Delsarte–Yudin and Cohn–Woo three-point bounds for 20 axes on ℝP³ with the logarithmic repulsion −ln r

N = 20 undirected axes in ℝ⁴ act as classical particles. Two at an angle θ have the distance r = sin θ. (As unit quaternions they are orientations of a rigid body, and θ is half the rotation angle.) The energy E sums −ln r over all 190 pairs, and E₀ is its minimum.

Bounds are rounded outwards (lower ones down, upper ones up). The percentages that pairs and triples leave or close come from the printed bounds, and shares of the slack are rounded so that they add up.

With t = cos²θ, a pair has f(t) = −½ ln(1 − t). The zonal polynomials of ℝP³ are P₁ = (4t − 1)/3, P₂ = (16t² − 12t + 1)/5, P₃ = (64t³ − 80t² + 24t − 1)/7, P₄ = (256t⁴ − 448t³ + 240t² − 40t + 1)/9, … By the addition theorem, each structure factor S_k = 1 + (1/10) Σ_pairs P_k(t) is a sum of squares. For h = Σ c_k P_k,
E = 200 c₀ − 10 h(1) + Σ_pairs (f − h) + 10 Σ_(k≥1) c_k S_k,
so E₀ ≥ 200 c₀ − 10 h(1) if h ≤ f and c₁, c₂, … ≥ 0.

Where should h touch f? The uniform moments are ⟨t^j⟩ = 1/4, 1/8, 5/64, … If S₁ to S_m vanished, a particle's 19 partners would have Σ t^j = 20⟨t^j⟩ − 1 = 4, 3/2, 9/16, … up to j = m. Rule m, the Gauss or Radau quadrature for these sums, puts w partners at each root t of a polynomial. As f's derivatives are nonnegative, its Hermite interpolant there is an h ≤ f. Each has c_k ≥ 0, and proves E₀ ≥ 10 Σ w f. The last column is the rule's own 1 + Σ w P_(m+1)(t), which no real configuration can make negative. All entries are calculated from the unrounded t and w.
m | polynomial | t (w) | f(t) | lower bound | S_(m+1)
1 | 19t − 4 | 4/19 (19) | 0.1182 | 22.45 | −2.1
2 | t(8t − 3) | 0 (8.33), 3/8 (10.67) | 0, 0.2350 | 25.066 | 0
The rule for m = 3 is the same. Rule 2 has S₄ = 3.3, S₅ = −0.45, S₆ = 0.96, S₇ = 1.3, S₈ = 1.7. Imposing S_k ≥ 0 up to k = 14 gives 25.102.

For an explicit h of degree 2, round the nodes to 0, 0.4, 0.4 (doubled where h is tangent). Calculated unrounded and shown to 5 decimals, f's divided differences are
order 0: 0, 0.25541, 0.25541
order 1: 0.63853, 0.83333
order 2: 0.487
h = 0.63853t + 0.487t(t − 0.4)
= 0.44373t + 0.487t²
= 0.17181 + 0.60674 P₁ + 0.15219 P₂.
Here f − h = t(t − 0.4)² f⁽³⁾(ξ)/6 ≥ 0, h(1) = 0.9307 and E₀ ≥ 25.05.

Could real particles follow rule 2? Call its shells A, B. The polynomials ℓ_a = Σ ℓ_ak P_k that are 1 on shell a and 0 on the others are 0.3333 − 2 P₁, 0.6667 + 2 P₁. Sums of their products would be uniform averages, so a pair in shell c, at t, would carry 20 Σ ℓ_ak ℓ_bk P_k(t)/n_k − ℓ_a(1)δ_bc − ℓ_b(1)δ_ac triangles with the other sides a and b, where n_k = 1, 9 counts harmonics. The table uses the unrounded t and ℓ.
ab on c | Gram determinant (best signs) | count
AA on A | 1 | 2.593
AB on A | 0.625 | 4.741
BB on A | 0.25 | 5.926
AA on B | 0.625 | 3.704
AB on B | 0.25 | 4.63
BB on B | 0.334 | 5.037
The counts aren't all integers.

For three distinct particles x, y, z let u = x·y, v = x·z, p = y·z − uv and q = (1 − u²)(1 − v²). The zonal polynomials of the azimuths about x become Q₀ = 1, Q₁ = p, Q₂ = (3p² − q)/2, Q₃ = (5p³ − 3pq)/2, Q₄ = (35p⁴ − 30p²q + 3q²)/8, Q₅ = (63p⁵ − 70p³q + 15pq²)/8, … Averaged over triples, for i, j of the parity of k, M_k[i, j] = 18⟨u^i v^j Q_k⟩ + ⟨u^(i+j) (1 − u²)^k⟩ is positive semidefinite, by the same addition theorem, and the Gram determinant requires q ≥ p². A semidefinite program adds this up to total degree D, and interval arithmetic verifies its bound.
D | moments | nearest shells t (w) with w > 0.06, uncertified | lower bound | seconds
8 | 14 | 0.01 (8.7), 0.38 (10.3) | no gain | 0.5
12 | 33 | 0.01 (8.7), 0.38 (10.3) | no gain | 0.9
16 | 63 | 4×10⁻⁵ (3.2), 0.02 (5.8), 0.23 (0.1), 0.39 (9.8), 0.44 (0.1) | 25.1282 | 1.6
20 | 107 | 0.002 (4.8), 0.03 (3.7), 0.09 (0.7), 0.39 (9.8) | 25.1378 | 6.1
24 | 168 | 0.01 (7), 0.06 (2.2), 0.39 (9.8) | 25.1399 | 49

The best of 1000 numerical descents has, numerically, 2 kinds of site (16 + 4). Its pairs lie at t = 0 (×38), 0.010 (×8), 0.011 (×32), 0.135 (×8), 0.234 (×16), 0.283 (×8), 0.316 (×16), 0.421 (×16), 0.422 (×32), 0.449 (×16), where f = 0, 0.005140, 0.005531, 0.07243, 0.1334, 0.1661, 0.1902, 0.2732, 0.2737, 0.2984 (at the unrounded t). Its verified energy gives 25.1399 ≤ E₀ ≤ 25.2087. Random positions average 36.70, so the correlation energy (the amount that the upper bound saves) is 11.49. Pairs alone leave 0.93% of the correlation energy. Triples close 0% of that at D = 8, 0% at D = 12, 24.6% at D = 16, 33.6% at D = 20 and 35.5% at D = 24, leaving 0.60%.

At D = 16 the gain over pairs (uncertified) falls to 80% without q ≥ p², 62% without M₁, 91% without M₂, 86% without M₃ and 33% without M₄. It stays above 95% without any one of M₀ and M₅. These tests don't cover the other constraints. At D = 24, S₁ to S₆ are 0, 0, 0.19, 2.8, 0.29, 0.40 in the relaxed optimum (where 0 means under 10⁻⁴) and 0, 0.0074, 0.28, 2.7, 0.17, 0.92 in the trial. On the trial, the certificate's slack comes from penalized triangles (35%), M₄ (19%), M₆ (9%), M₃ (7%), M₂ (6%) and smaller terms (24%). No pair's slack can exceed the gap, so interval bounds on it show that a ground state has every r ≥ 0.14.